Casimir bounds for a Heisenberg magnet on a ring of nine sites

Site i has spin sᵢ and spin vector Sᵢ (ħ = 1). Enclose the lowest eigenvalue E₀ of
  (a) H = S₁·S₂ + S₁·S₉ + S₂·S₃ + S₃·S₄ + S₄·S₅ + S₅·S₆ + S₆·S₇ + S₇·S₈ + S₈·S₉, with all spins 5/2
  (b) H = S₁·S₂ + S₁·S₉ + S₂·S₃ + S₃·S₄ + S₄·S₅ + S₅·S₆ + S₆·S₇ + S₇·S₈ + S₈·S₉, with all spins 1/2
  (c) H = 3S₁·S₂ + S₁·S₉ + 3S₂·S₃ + S₃·S₄ + 2S₄·S₅ + S₅·S₆ + S₆·S₇ + S₇·S₈ + 2S₈·S₉, with all spins 1/2

Bounds are rounded outwards (lower ones down, upper ones up). Percentages come from the rounded numbers as printed.

(a) Giving each term its own lowest eigenvalue, E₀ ≥ −315/4. Larger blocks can do better, and the addition of angular momenta solves some of them.

If the spins of two groups of sites add up to p ≥ q, the scalar product of their spin vectors is at least −q(p + 1). Allowing stars (a site with some of its neighbours), write H as the sum of the left sides in
  (1/2)S₁·(S₂ + S₉) ≥ −(1/2)·(5/2)·6 = −15/2
  (1/2)S₂·(S₁ + S₃) ≥ −15/2
  (1/2)S₃·(S₂ + S₄) ≥ −15/2
  (1/2)S₄·(S₃ + S₅) ≥ −15/2
  (1/2)S₅·(S₄ + S₆) ≥ −15/2
  (1/2)S₆·(S₅ + S₇) ≥ −15/2
  (1/2)S₇·(S₆ + S₈) ≥ −15/2
  (1/2)S₈·(S₇ + S₉) ≥ −15/2
  (1/2)S₉·(S₁ + S₈) ≥ −15/2
The shared terms add up: 1/2 + 1/2 = 1 for S₁·S₂, S₁·S₉, S₂·S₃, S₃·S₄, S₄·S₅, S₅·S₆, S₆·S₇, S₇·S₈, S₈·S₉. So E₀ ≥ −135/2 = −67.5.

For an upper bound, take coherent spins in a plane, with sites 1 to 9 at 0°, 180°, 0°, 150°, 330°, 120°, 270°, 60°, 210°. Each bond gives its coupling times sᵢsⱼ times a cosine. Leaving out any zeros, ⟨H⟩ = (25/4)·(−1) + (25/4)·(−√3/2) + (25/4)·(−1) + (25/4)·(−√3/2) + (25/4)·(−1) + (25/4)·(−√3/2) + (25/4)·(−√3/2) + (25/4)·(−√3/2) + (25/4)·(−√3/2) = −75/4 − 75√3/4 ≤ −51.2259.

Hence −67.5 ≤ E₀ ≤ −51.2259, a gap of 32% of the trial energy's depth below the spectrum's mean (at 0).

(b) Term by term, E₀ ≥ −27/4.

Allowing stars, write H as the sum of the left sides in
  (1/2)S₁·(S₂ + S₉) ≥ −(1/2)·(1/2)·2 = −1/2
  (1/2)S₂·(S₁ + S₃) ≥ −1/2
  (1/2)S₃·(S₂ + S₄) ≥ −1/2
  (1/2)S₄·(S₃ + S₅) ≥ −1/2
  (1/2)S₅·(S₄ + S₆) ≥ −1/2
  (1/2)S₆·(S₅ + S₇) ≥ −1/2
  (1/2)S₇·(S₆ + S₈) ≥ −1/2
  (1/2)S₈·(S₇ + S₉) ≥ −1/2
  (1/2)S₉·(S₁ + S₈) ≥ −1/2
Here 1/2 + 1/2 = 1 for S₁·S₂, S₁·S₉, S₂·S₃, S₃·S₄, S₄·S₅, S₅·S₆, S₆·S₇, S₇·S₈, S₈·S₉. So E₀ ≥ −9/2 = −4.5.

For an upper bound, take a + b − c − d, where a = (1,2)(3,4)(5,6)(7,8), b = (1,2)(3,4)(6,7)(8,9), c = (1,9)(2,3)(5,6)(7,8), d = (1,2)(3,4)(5,6)(8,9) are products of singlets (↑↓ − ↓↑)/√2, with the free spin up. Between two of them, Sᵢ·Sⱼ is −3/4 or 3/4 times the overlap if their bonds link i to j in an odd or even number of steps, and otherwise 0. So
  ⟨a|H|a⟩ = (3/4)(−1 − 1 − 1 − 1) = −3
  ⟨a|b⟩ = 1/4, ⟨a|H|b⟩ = (3/16)(−1 − 1 − 1 − 1 − 1 − 1) = −9/8
  ⟨a|c⟩ = −1/4, ⟨a|H|c⟩ = (−3/16)(−1 − 1 − 1 − 1 − 1 − 1) = 9/8
  ⟨a|d⟩ = −1/2, ⟨a|H|d⟩ = (−3/8)(−1 − 1 − 1 − 1 − 1) = 15/8
  ⟨b|H|b⟩ = (3/4)(−1 − 1 − 1 − 1) = −3
  ⟨b|c⟩ = −1/16, ⟨b|H|c⟩ = (−3/64)(−1 − 1 − 1 − 1 + 1 − 1 − 1 − 1 − 1) = 21/64
  ⟨b|d⟩ = −1/2, ⟨b|H|d⟩ = (−3/8)(−1 − 1 − 1 − 1 − 1) = 15/8
  ⟨c|H|c⟩ = (3/4)(−1 − 1 − 1 − 1) = −3
  ⟨c|d⟩ = 1/8, ⟨c|H|d⟩ = (3/32)(−1 − 1 − 1 − 1 − 1 − 1 − 1) = −21/32
  ⟨d|H|d⟩ = (3/4)(−1 − 1 − 1 − 1) = −3
and ⟨H⟩ = [−3 + 2·(−9/8) − 2·(9/8) − 2·(15/8) − 3 − 2·(21/64) − 2·(15/8) − 3 + 2·(−21/32) − 3]/[1 + 2·(1/4) − 2·(−1/4) − 2·(−1/2) + 1 − 2·(−1/16) − 2·(−1/2) + 1 + 2·(1/8) + 1] = −831/236 ≤ −3.5211.

Hence −4.5 ≤ E₀ ≤ −3.5211, a gap of 28% of the trial energy's depth below the spectrum's mean (at 0). Numerically (uncertified) E₀ ≈ −3.7973, so the lower bound has 72% of the slack.

(c) Term by term, E₀ ≥ −45/4.

Allowing stars, write H as the sum of the left sides in
  S₄·S₅ ≥ −(1/2)·(3/2) = −3/4
  3S₂·(S₁ + S₃) ≥ −3·(1/2)·2 = −3
  S₄·(S₃ + S₅) ≥ −(1/2)·2 = −1
  S₆·(S₅ + S₇) ≥ −1
  S₈·(S₇ + S₉) ≥ −1
  S₉·(S₁ + S₈) ≥ −1
Here 1 + 1 = 2 for S₄·S₅, S₈·S₉. So E₀ ≥ −31/4 = −7.75.

For an upper bound, take the state with
  S₁ + S₃ (spin 1) and S₂ coupled to spin 1/2 up, with scalar product −1 and ⟨S₁ᶻ⟩ = ⟨S₃ᶻ⟩ = 1/3, ⟨S₂ᶻ⟩ = −1/6
  the singlets S₄·S₅ = S₆·S₇ = S₈·S₉ = −3/4
In a group of sites at its largest spin p, Sᵢ acts as sᵢ/p times the group's spin, and an inner bond gives sᵢsⱼ. The moments follow from a rule: if spins p and q are coupled to total spin S with Sᶻ = S, the first has the mean z component [S(S+1) + p(p+1) − q(q+1)]/(2S + 2). A bond between separate factors of the state gives ⟨Sᵢᶻ⟩⟨Sⱼᶻ⟩. This gives ⟨H⟩ = 3·(−1/2) + 3·(−1/2) + 2·(−3/4) − 3/4 + 2·(−3/4) = −27/4 = −6.75.

Hence −7.75 ≤ E₀ ≤ −6.75, a gap of 15% of the trial energy's depth below the spectrum's mean (at 0). Numerically E₀ ≈ −7.0352, so the lower bound has 71% of the slack.